Confining the equilibrium size of ²Eu in three electrons on four charges 3/4 (square)

Three electrons move in the continuum around fixed point charges: X(1), X(2), X(3) and X(4) go round a square of side R. In atomic units Ĥ = h₁ + h₂ + h₃ + 1/r₁₂ + 1/r₁₃ + 1/r₂₃ + C/R, with h = −∇²/2 − (3/4)/r_X(1) − (3/4)/r_X(2) − (3/4)/r_X(3) − (3/4)/r_X(4). Here C/R is the centres' exact repulsion, so C is 4·(9/16)/1 + 2·(9/16)/1.414 ≈ 3.05. The point group is D4h, with X(1) at (0.71, 0, 0)R, X(2) at (0, 0.71, 0)R, X(3) at (−0.71, 0, 0)R and X(4) at (0, −0.71, 0)R. E(R) is the lowest level in ²Eu (transforming like x). Where is its minimum, with the shape held fixed?

Bounds are rounded outwards (lower ones down, upper ones up), C is rounded down in the bound for small R, and each chord's constant term comes from its rounded slope. Gaps and percentages come from the printed numbers, and the gaps are rounded up.

At each size, h is replaced by certified lower bounds on its levels, and 1/r₁₂ by the smaller (Q r₁₂ Q)⁻¹ on a set Q of orbital pairs. That is Bazley's lower bound on E, and it also gives a ρ below the next level. A normalized ψ of K correlated Gaussians gives the upper bound λ, with residual r = (Ĥ − λ)ψ. For a shift c that makes Ĥ + c positive, (Ĥ − E)(Ĥ − ρ)/(Ĥ + c) ≥ 0. This weighted form of Temple's inequality puts E within the gap μ(ρ + c)/(ρ − λ) of λ, for a certified μ ≥ ⟨r|(Ĥ + c)⁻¹|r⟩, rounded up far enough to cover the rounding of λ. An uncertified scan with a small basis locates the well and guides the choice of sizes. At R = 2.02, where ρ = −1.138 and c = 4.393:

K | λ | weighted gap
16 | −1.143 | 0.0125·3.255/0.005 ≤ 8.138
32 | −1.147 | 0.00444·3.255/0.009 ≤ 1.606
64 | −1.149 | 0.00146·3.255/0.011 ≤ 0.433

Going on to K = 128, which the time below includes, improves neither end of the enclosure in these digits. The well's lowest upper bound is U = −1.149, at R = 2.02. Other sizes, each with its own c, can do with fewer Gaussians where they lie well above that:

R | Bazley | ρ | K | λ | weighted gap | best lower bound L | seconds
0.9 | −0.7712 | −0.773 | 64 | −0.683 | no bound | −0.7712 | 40
1.5 | −1.1325 | −1.112 | 64 | −1.102 | no bound | −1.1325 | 27
2.02 | −1.1741 | −1.138 | 64 | −1.149 | 0.00146·3.255/0.011 ≤ 0.433 | −1.1741 | 130
2.9 | −1.1180 | −1.071 | 128 | −1.1055 | 0.000416·2.669/0.0345 ≤ 0.0322 | −1.1180 | 140
5 | −0.9784 | −0.885 | 16 | −0.966 | 0.0109·2.546/0.081 ≤ 0.343 | −0.9784 | 12
11 | −0.8789 | −0.877 | 16 | −0.8733 | no bound | −0.8789 | 9.1

Scaling lengths by R turns R²Ĥ into a kinetic energy plus R times a fixed potential, so R²E is concave and lies above its chords. Between sizes a and b, R²(E − U) is therefore at least its own chord less |U|(R − a)(b − R). Give each size with L > U the reach w = R√((L − U)/|U|), rounded down. By Cauchy–Schwarz, E stays above U between two sizes whose reaches add up to more than the step between them:

R | L − U | w | w + next w, against the step
0.9 | 0.3778 | 0.516 | 0.695 > 0.6
1.5 | 0.0165 | 0.179 | —
2.02 | −0.0251 | no reach | —
2.9 | 0.0310 | 0.476 | 2.396 > 2.1
5 | 0.1706 | 1.92 | 7.25 > 6
11 | 0.2701 | 5.33 | —

For small R, uniting the centres and dropping the electrons' repulsion (each at least a 1s level, charge 3) gives E ≥ −13.5 + 3.0454/R, which is at least 1.72 up to R = 0.2. Its reach there is 0.316, and 0.832 > 0.7 joins it to R = 0.9. Over R ≤ 11, then, E is lowest between R = 1.5 and 2.9 (±32%), which proves a local minimum. The chords there, rounded down to R²E ≥ 3.9212 − 4.3129R and 5.7950 − 5.2405R, keep E above −1.186 and −1.185, so that minimum is in [−1.186, −1.149]. Reaching R = 11 from there costs at least 0.2701. The minimum is between 0.305 and 0.343 below separated centres with one 1s electron on a charge 3/4, one 1s electron on another charge 3/4 and one 1s electron on another charge 3/4 (−9/32 − 9/32 − 9/32 = −0.84375), a depth known to ±5.9%. Other ways of breaking up, or of changing shape, may lie lower.